3-state Potts model on the cubic lattice of linked octahedra, with J₁, J₂, J₃ and J₄

The infinite cubic lattice of linked octahedra consists of the integer points (x, y, z) with exactly two coordinates divisible by 3, with metric R² = x² + y² + z². Each site has one of 3 colours s, and H = Σ J δ(sᵢ, sⱼ), counting each pair once, with couplings labelled by symmetry class.

class | R² | example | pairs per site
1 | 1 | (1,0,0) to (2,0,0) | 1/2
2 | 2 | (1,0,0) to (0,1,0) | 2
3 | 4 | (−1,0,0) to (1,0,0) | 1/2
4 | 5 | (2,0,0) to (0,1,0) | 4

Bound the ground-state energy per site, E₀, for (J₁, J₂, J₃, J₄) = (10, 1, 3, −1), (6, 2, 1, 2) and (5, 3, 1, 2).

With spatial averages P = ⟨δ(sᵢ, sⱼ)⟩, the energy per site is E = (1/2)J₁P₁ + 2J₂P₂ + (1/2)J₃P₃ + 4J₄P₄. An inequality that holds in every state of a small cluster can be averaged over all the cluster's symmetry images. That makes it a linear constraint on these moments in any configuration, periodic or not. Below, a, b, c, … are the values on a cluster's sites, in order, and brackets give the classes of their pairs. Each step adds a constraint that the last optimum violates, and minimizes E again. The steps were picked from a wider search, with the final certificate known.

For (10, 1, 3, −1), E = 5P₁ + 2P₂ + (3/2)P₃ − 4P₄. Term by term, E ≥ −4 at the moments (P₁, P₂, P₃, P₄) = (0, 0, 0, 1).
On the triangle a (2,0,0), b (0,1,0), c (0,0,1) [bc in class 2; ab, ac in 4], weights −1, 1, 1 give ⟨Σ N²⟩ = 3 + 2P₂ − 4P₄ ≥ 1, or L₁ = 1 + P₂ − 2P₄ ≥ 0. Here N is the total weight of the sites of one colour, and 3 integers with a given sum have the least Σ N² when as equal as possible. It was −1 at the last optimum; now linear programming gives E ≥ −2 at (0, 0, 0, 1/2).
On the tetrahedron a (−1,0,0), b (1,0,0), c (0,2,0), d (0,0,1) [ad, bd in 2; ab in 3; ac, bc, cd in 4], weights 1, 1, −1, 1 give ⟨Σ N²⟩ = 4 + 4P₂ + 2P₃ − 6P₄ ≥ 1+1, or L₂ = 1 + 2P₂ + P₃ − 3P₄ ≥ 0. It was −1/2, but (0, 1, 0, 1) still reaches −2.
On (−1,0,0), (1,0,0), (0,2,0) [ab in 3; ac, bc in 4], weights 1, 1, −1 give ⟨Σ N²⟩ = 3 + 2P₃ − 4P₄ ≥ 1, or L₃ = 1 + P₃ − 2P₄ ≥ 0. It was −1; now E ≥ −3/2 at (0, 1/4, 0, 1/2).
The certificate is E + 3/2 = L₂ + (1/2)L₃ + 5P₁, in which no term is negative. From above, a search of periodic cells suggests colour 1 at (1,0,0), (0,2,0), (2,3,0), (0,0,1), (0,1,3), (0,0,5); colour 2 at (0,0,−1), (0,−1,0), (2,0,0), (0,4,0), (1,0,3), (0,0,4); otherwise colour 3, with periods (3,0,3), (0,3,3), (3,3,−3) (18-site cell). Per cell 0 of 9, 9 of 36, 0 of 9 and 36 of 72 pairs are alike, which matches the optimum, so E₀ = −3/2.
Relative to the ordering energy (a uniformly random configuration’s energy minus this one’s), 3/2 + 3/2 = 3, the gap went 83%, 17%, 17%, 0, and dropping one constraint reopens it to 17% (L₂) or 17% (L₃). For general couplings the multipliers are J₂ on L₂, (−3J₂ − 4J₄)/2 on L₃, J₁/2 on P₁ and (J₂ + J₃ + 4J₄)/2 on P₃. Varying J₂ alone, the proof holds for 1 ≤ J₂ ≤ 4/3.

For (6, 2, 1, 2), E = 3P₁ + 4P₂ + (1/2)P₃ + 8P₄. With L₁ to L₃, E ≥ 0 at (0, 0, 0, 0).
On the tetrahedron a (1,0,0), b (2,0,0), c (0,1,0), d (0,0,1) [ab in 1; ac, ad, cd in 2; bc, bd in 4], unit weights give ⟨Σ N²⟩ = 4 + 2P₁ + 6P₂ + 4P₄ ≥ 4+1+1, or L₄ = −1 + P₁ + 3P₂ + 2P₄ ≥ 0. It was −1; now E ≥ 4/3 at (0, 1/3, 0, 0).
On the sites of L₂, unit weights give ⟨Σ N²⟩ = 4 + 4P₂ + 2P₃ + 6P₄ ≥ 4+1+1, or L₅ = −1 + 2P₂ + P₃ + 3P₄ ≥ 0. It was −1/3; now E ≥ 3/2 at (0, 1/3, 1/3, 0).
On a (0,0,−1), b (0,−1,0), c (1,0,0), d (2,0,0), e (0,1,0), f (0,0,1) [cd in 1; ab, ac, ae, bc, bf, ce, cf, ef in 2; af, be in 3; ad, bd, de, df in 4], weights 1, 1, 1, 2, 1, 1 give ⟨Σ N²⟩ = 9 + 4P₁ + 16P₂ + 4P₃ + 16P₄ ≥ 9+4+4, or L₆ = −2 + P₁ + 4P₂ + P₃ + 4P₄ ≥ 0. It was −1/3; now E ≥ 5/3 at (0, 1/3, 2/3, 0).
On a (1,0,0), b (2,0,0), c (0,1,0), d (3,1,0), e (0,2,0), f (3,2,0), g (1,3,0), k (2,3,0), with [ab] for δ(a, b), add these lines, whose means follow the arrows:
  [ab] + [ce] + [df] + [gk] → 4P₁
  [ac] + [bd] + [eg] + [fk] → 4P₂
  [ad] + [ae] + [bc] + [bf] + [cg] + [dk] + [ek] + [fg] → 8P₄
Over 3⁸ states the least sum is 2, so L₇ = −1 + 2P₁ + 2P₂ + 4P₄ ≥ 0. It was −1/3; now E ≥ 2 at (0, 1/2, 0, 0).
The certificate is E − 2 = (1/2)L₆ + L₇ + (1/2)P₁ + 2P₄. Take colour 1 where x + y − z ≡ 1, 5 mod 9; colour 2 for 4, 8; otherwise colour 3 (18-site cell). Per cell 0 of 9, 18 of 36, 0 of 9 and 0 of 72 pairs are alike, which matches the optimum, so E₀ = 2.
Relative to the ordering energy, 31/6 − 2 = 19/6, the gap went 63%, 21%, 16%, 11%, 0, and dropping one constraint reopens it to 11% (L₇). Dropping just L₆ costs nothing. The simpler choice of colour 1 where x + 3y + z ≡ 1, 5 mod 6; colour 2 for 0, 3; otherwise colour 3 (12-site cell) has moments (1/3, 1/3, 1, 0), so the certificate's nonzero terms are L₆ = 2/3, L₇ = 1/3 and P₁ = 1/3, and it lies (1/2)·(2/3) + 1/3 + (1/2)·(1/3) = 5/6 above the lower bound.

For (5, 3, 1, 2), E = (5/2)P₁ + 6P₂ + (1/2)P₃ + 8P₄. With L₁ to L₇, E ≥ 5/2 at (1/4, 1/4, 3/4, 0).
On a (1,0,0), b (2,0,0), c (0,1,0), d (3,1,0), e (0,2,0), f (3,2,0), g (1,3,0), k (2,3,0), l (0,0,1), m (3,0,1), o (0,3,1), p (3,3,1), add:
  [ab] + [ce] + [df] + [gk] → 4P₁
  [al] + [bm] + [cl] + [dm] + [eo] + [fp] + [go] + [kp] → 8P₂
  2([am] + [bl] + [co] + [dp] + [el] + [fm] + [gp] + [ko]) + [ad] + [ae] + [bc] + [bf] + [cg] + [dk] + [ek] + [fg] → 24P₄
  [lm] + [lo] + [mp] + [op] − ([ag] + [bk] + [cd] + [ef]) → 0, in a further class 6, with R² = 9
Over 3¹² states the least sum is 4, so L₈ = −1 + P₁ + 2P₂ + 6P₄ ≥ 0. It was −1/4; now E ≥ 21/8 at (1/8, 1/4, 5/8, 1/16).
On the sites of L₈, add:
  3([ab] + [ce] + [df] + [gk]) → 12P₁
  3([al] + [bm] + [cl] + [dm] + [eo] + [fp] + [go] + [kp]) + 2([ac] + [bd] + [eg] + [fk]) → 32P₂
  2([ad] + [ae] + [am] + [bc] + [bf] + [bl] + [cg] + [co] + [dk] + [dp] + [ek] + [el] + [fg] + [fm] + [gp] + [ko]) → 32P₄
  [lm] + [lo] + [mp] + [op] − ([ag] + [bk] + [cd] + [ef]) → 0, in class 6
Over 3¹² states the least sum is 12, so L₉ = −3 + 3P₁ + 8P₂ + 8P₄ ≥ 0. It was −1/8; now E ≥ 8/3 at (1/9, 5/18, 5/9, 1/18).
The certificate is E − 8/3 = (1/2)L₆ + (1/3)L₇ + (1/3)L₈ + (1/3)L₉. Take colour 1 at (1,0,−3), (0,−1,0), (0,1,0), (3,1,0), (2,3,0), (−3,0,1), (0,0,1), (0,3,2), (2,0,3), (0,2,3), (0,0,5); colour 2 at (0,1,−3), (0,0,−2), (0,3,−1), (−2,0,0), (2,0,0), (4,0,0), (−3,2,0), (0,2,0), (0,4,0), (3,0,1), (0,0,2), (0,0,4); otherwise colour 3, with periods (3,3,−3), (−3,3,3), (3,0,6) (36-site cell). Per cell 0 of 18, 18 of 72, 12 of 18 and 18 of 144 pairs are alike, and the moments are (0, 1/4, 2/3, 1/8), so 8/3 ≤ E₀ ≤ 17/6. The gap, (1/2)·(1/6) + (1/3)·(1/4) = 1/6, comes from L₆ = 1/6 and L₈ = 1/4. The search did not close it.
Relative to the ordering energy, 17/3 − 17/6 = 17/6, the gap went 12%, 7.4%, 5.9%, and dropping one constraint widens it to 11% (L₆), 7.4% (L₇), 8.2% (L₈) or 7.4% (L₉). The simpler choice of colour 1 at (0,0,−1), (−1,0,0), (3,1,0), (1,3,0), (0,0,1), (0,3,1), (2,0,3), (0,2,3); colour 2 at (0,−1,0), (1,0,0), (0,1,0), (3,2,0), (2,3,0), (3,0,1), (0,3,2), (1,0,3); otherwise colour 3, with periods (3,3,3), (3,−3,3), (−3,3,3) (24-site cell) has moments (0, 1/4, 3/4, 1/8), so the certificate's nonzero terms are L₆ = 1/4 and L₈ = 1/4, and it lies (1/2)·(1/4) + (1/3)·(1/4) = 5/24 above the lower bound.

The searches whose results were kept took 1 s.